Does a four-body molecule of mass ratio 20 lie below its two atoms?

In the 3D continuum and in atomic units, two particles of mass 20 and charge 1 and two of mass 1 and charge −1 interact by Coulomb forces alone. No exchange symmetry is imposed. Bound E, the bottom of the spectrum at zero total momentum.

Final and intermediate bounds are rounded outwards (lower ones down, upper ones up), with their coefficients rounded in the safe direction. Percentages come from the printed bounds, and any after "at least" is rounded down.

1. Hylleraas and Ore's state. Call the positive particles 3 and 4, a distance R apart. Take ψ = φ + χ, with φ = exp(−(13r₁₃ + 2r₁₄ + 13r₂₄ + 2r₂₃)/2) and χ the same with 1 and 2 swapped. ψ is also unchanged by swapping 3 with 4, or (1, 2) with (3, 4). So the two repulsions, the four attractions and the four ⟨p²⟩ are each equal, and χ² counts as φ². At fixed R the integrals over 1 and 2 factor into convolutions, here divided by 4π.
For φ², in units of 2/4492125, e^(−13r) with e^(−2r) gives f = −(104/R − 2145)e^(−2R) + (104/R + 330)e^(−13R). A factor 1/r on the first gives g = −(330/R − 27225/2)e^(−2R) + (330/R)e^(−13R) and one on the second gives h = (2145/R)e^(−2R) − (2145/R + 27225/2)e^(−13R).
The norm is ∫f²R² ≈ 120205.6, each repulsion is ∫f²R = 568611065/2704 + 10816·ln(225/104) ≈ 218632.0, and the attractions are ∫fgR² ≈ 796842.1 and ∫fhR² ≈ 220991.6. By parts, each p² gives (13∫fgR² + 2∫fhR²)/2 ≈ 5400465.
For φχ, in units of 1/6750, e^(−15r/2) with e^(−15r/2) gives f = (4 + 30R + 75R²)e^(−15R/2). A factor 1/r on the first gives g = (30 + 225R)e^(−15R/2).
The norm is ∫f²R² = 176/1125, each repulsion is ∫f²R = 16/27, and the attractions are ∫fgR² = 56/75. With θ the angle at 1, ∇₁φ·∇₁χ = (13 + (173/4)·cos θ)φχ, and by parts 1 + cos θ averages like 4/(15r₁₃). So each p² gives (173/15)∫fgR² − (121/4)∫f²R² = 4364/1125.
Adding them with the weights 1 and (1331/4)², the squared ratio of their units, ⟨pᵢ²⟩ ≤ 42.3913 for all four, and the four attractions less the two repulsions are at least 13.0727. As Σ 1/(2mᵢ) = 1.05, the best dilation gives E ≤ −13.0727²/(4·1.05·42.3913) ≤ −0.9598.

2. Equal shares. Drop the repulsions, and let each particle split its kinetic energy equally among its attractive pairs. Each of the 4 pairs is a hydrogen atom, ak² − 1/r ≥ −1/(4a), where k is conjugate to r and a = 1/80 + 1/4 = 0.2625. So E ≥ −4/(4·0.2625) = −80/21 ≥ −3.8096.

3. Tuned shares. Write the momenta as Q/2 + uᵢ for the positive particles and −Q/2 + vⱼ for the negative ones, where Σ uᵢ = Σ vⱼ = 0. Let S = Σ uᵢ² and S′ = Σ vⱼ². The commutators of rᵢⱼ with uᵢ, −vⱼ and Q are 1/2, 1/2 and 1 times the canonical one. The kinetic energy is S/40 + S′/2 + 0.2625Q². Since (1/2)·0.199 + (1/2)·0.89 + 0.4555 = 1, k = 0.199uᵢ − 0.89vⱼ + 0.4555Q is conjugate to rᵢⱼ, and Σ k² ≤ 0.079202S + 1.5842S′ + 0.82993Q². With a = 0.315, aΣ k² is at most the kinetic energy, term by term, so E ≥ −4/(4·0.315) = −200/63 ≥ −3.1747.

4. Onsager's argument. Split 1/r = w + s with s = δ/(e^(δr) − 1). At wavenumber cδ, w's Fourier transform is proportional to 1/c² − Σ 2n/(n² + c²)², which is positive (Mathieu). So Σ qᵢqⱼw ≥ 0 with i = j included, and w(0) = δ/2. The w terms of all pairs are at least −(2 + 2)δ/4. Of the s terms keep only the attractions, with the last step's a and Hulthén's ak² − s ≥ −(1 − aδ)²/(4a):
E ≥ −4(1 − 0.315δ)²/(4·0.315) − δ ≥ −3.1747 + δ − 0.315δ². At δ = 1.6, E ≥ −2.3811.

Result: −2.3811 ≤ E ≤ −0.9598. Relative to the binding of two separate atoms, 20/21, the gaps are 299% (equal shares), 233% (tuned shares) and 149% (Onsager). Two separate atoms of reduced mass 20/21 have the energy −20/21. The trial state is at least 0.77% lower, so the system can't split that way (an ion and a free particle aren't examined). Both energies scale with the reduced mass, so that holds at every mass ratio.